Lehmann's bounds on two ¹Σg⁺ levels of He₂H₂⁴⁺ (line, R = 2.5 bohr)

Two electrons move in the continuum around fixed nuclei: H(1), He(1), He(2) and H(2) lie on a line in that order, with spacing R, where R = 2.5. In atomic units Ĥ = h₁ + h₂ + 1/r₁₂, with h = −∇²/2 − 1/r_H(1) − 2/r_He(1) − 2/r_He(2) − 1/r_H(2). Energies omit the nuclear repulsion, 2·2/2.5 + 4/2.5 + 2·2/5 + 1/7.5 ≈ 4.133. The point group is D∞h, of whose rotations about the z axis only multiples of 45° are used to sort the states. In the sector ¹Σg⁺ (totally symmetric), the levels are E₀ ≤ E₁ ≤ …, with each multiplet counted once. Enclose the lowest few together.

Energy bounds are rounded outwards (lower ones and ρ down, upper ones up), and certified gaps are rounded up. The height above E₀ and its percentage come from the printed bounds.

The states of h below −0.91 are counted by the eigenvalues above 1 of its Birman–Schwinger kernel. Expanding that in 2024 Sturmians, with a bound on the rest, shows that eigenvalue number 24 is at most 0.983, so there are only 23: 5×σg + 4×σu + 3×πu + 2×πg + δg + δu. Gaussian orbitals |i⟩ approximate those, and 3×σg + 3×σu + πu + πg more allow for correlation. Bounds on their residuals prove h ≥ Σ eᵢ|i⟩⟨i| − 0.91(1 − P), where P projects on all 33. These are the main ones used below, with their radius about the centre of charge, their mean inverse distance from each kind of centre (which shows where they sit) and their e:

orbital | √⟨r²⟩ | ⟨1/r_H(1)⟩ | ⟨1/r_He(1)⟩ | e
1σg | 1.43 | 0.29 | 1.17 | −3.486
1σu | 1.54 | 0.30 | 1.25 | −3.315
2σg | 2.96 | 0.49 | 0.47 | −1.941
2σu | 3.53 | 0.59 | 0.39 | −1.840
3σg | 2.6 | 0.32 | 0.60 | −1.673
4σg | 3.4 | 0.42 | 0.41 | −1.362
3σu | 3.4 | 0.36 | 0.40 | −1.228

Without repulsion a configuration has its bare energy, the sum of its e. A state with an electron outside P is only known to lie above −3.486 − 0.91 = −4.396, a ceiling on every bound from these orbitals. Bazley's projection restores part of the repulsion: by Cauchy–Schwarz, 1/r₁₂ is at least the operator that is (Q r₁₂ Q)⁻¹ on a set Q of configurations and 0 elsewhere, so that replacement lowers every level.

Alone in Q, a configuration is lifted by 1/⟨r₁₂⟩, which is less than its true ⟨1/r₁₂⟩, while the others stay at their bare energies. The lowest few are:

sector | configuration | bare | ⟨r₁₂⟩ | bare + 1/⟨r₁₂⟩ | ⟨1/r₁₂⟩
¹Σg⁺ | (1σg)² | −3.486 − 3.486 = −6.972 | 1.801 | −6.42 | 0.826
¹Σg⁺ | (1σu)² | −3.315 − 3.315 = −6.630 | 1.900 | −6.10 | 0.856
¹Σg⁺ | 1σg 2σg | −3.486 − 1.941 = −5.427 | 2.929 | −5.09 | 0.497
¹Σg⁺ | 1σg 3σg | −3.486 − 1.673 = −5.159 | 2.669 | −4.78 | 0.560
¹Σg⁺ | 1σu 2σu | −3.315 − 1.840 = −5.155 | 3.521 | −4.87 | 0.394
¹Σg⁺ | 1σg 4σg | −3.486 − 1.362 = −4.848 | 3.309 | −4.55 | 0.432
¹Σg⁺ | 1σu 3σu | −3.315 − 1.228 = −4.543 | 3.499 | −4.26 | 0.379

That projection supplies a ρ ≤ Eₙ. Take the lowest n Ritz functions ψ of K correlated Gaussians, with upper bounds λ and residuals r = (Ĥ − λ)ψ. If their matrix of (Ĥ − x)(Ĥ − ρ) has k negative eigenvalues, then at least k levels lie between x and ρ, so Eₙ₋ₖ > x. That is Lehmann's bound. Even with half its kinetic energy, h is certified to stay above −6.7. So with T the electrons' kinetic energy and any s > 0, Ĥ + c ≥ (T + s)/2 for c = 13.4 + s/2. Dividing the product by Ĥ + c gives a weighted bound, in which (ρ + c)μ takes the place of ‖r‖² when x is near λ, for a certified μ ≥ 2⟨r|(T + s)⁻¹|r⟩. For comparison, "one by one" estimates the gap from applying that to single functions from the top down, each taking as its ρ the better of the result for the level above and Bazley's bound on it.

¹Σg⁺ has 8·9/2 (σg⊗σg) + 7·8/2 (σu⊗σu) + 4·5/2 (πu⊗πu) + 3·4/2 (πg⊗πg) + 1·2/2 (δg⊗δg) + 1·2/2 (δu⊗δu) = 82 configurations. With Q made from the lowest orbitals:

orbitals | size of Q | E₀ ≥ | E₁ ≥ | E₂ ≥
1 | 1 | −6.630 | −6.417 | −5.427
2 | 2 | −6.460 | −5.836 | −5.427
3 | 4 | −6.453 | −5.833 | −5.159
4 | 6 | −6.453 | −5.826 | −5.159
7 | 10 | −6.452 | −5.801 | −5.086
11 | 18 | −6.447 | −5.790 | −5.078
23 | 36 | −6.445 | −5.782 | −5.076
28 | 58 | −6.440 | −5.764 | −5.073
33 | 82 | −6.437 | −5.721 | −5.071

Take n = 2, ρ = −5.071, s = 5 and c = 15.9. In brackets is each Ritz value's gap to its weighted lower bound, with both rounded outwards:

K | λ₀ | λ₁ | seconds
8 | −6.417 (0.442) | −5.598 (0.933) | 0.1
16 | −6.422 (0.113) | −5.640 (0.233) | 0.3
32 | −6.4279 (0.0138) | −5.646 (0.047) | 0.8
64 | −6.4286 (0.0015) | −5.6472 (0.0062) | 2.7
128 | −6.42874 (0.00014) | −5.64738 (0.00057) | 10
256 | −6.428752 (0.000019) | −5.647393 (0.000070) | 44

At K = 256, the certified gaps compare with the estimates from the matrix's diagonal alone:

level | ‖r‖²/(ρ − λ) | unweighted gap | μ(ρ + c)/(ρ − λ) | weighted gap | one by one
E₀ | 0.111/1.357752 ≈ 0.082 | 0.083 | 2.27×10⁻⁶·10.829/1.357752 ≈ 1.8×10⁻⁵ | 0.000019 | 3.0×10⁻⁵
E₁ | 0.0992/0.576393 ≈ 0.17 | 0.18 | 3.68×10⁻⁶·10.829/0.576393 ≈ 6.9×10⁻⁵ | 0.000070 | 6.9×10⁻⁵

level | leading configurations (uncertified) | best enclosure | height above E₀
E₀ | (1σg)² 70%, (1σu)² 28% | [−6.428771, −6.428752] | —
E₁ | (1σu)² 65%, (1σg)² 26% | [−5.647463, −5.647393] | [0.781289, 0.781378] (±0.0057%)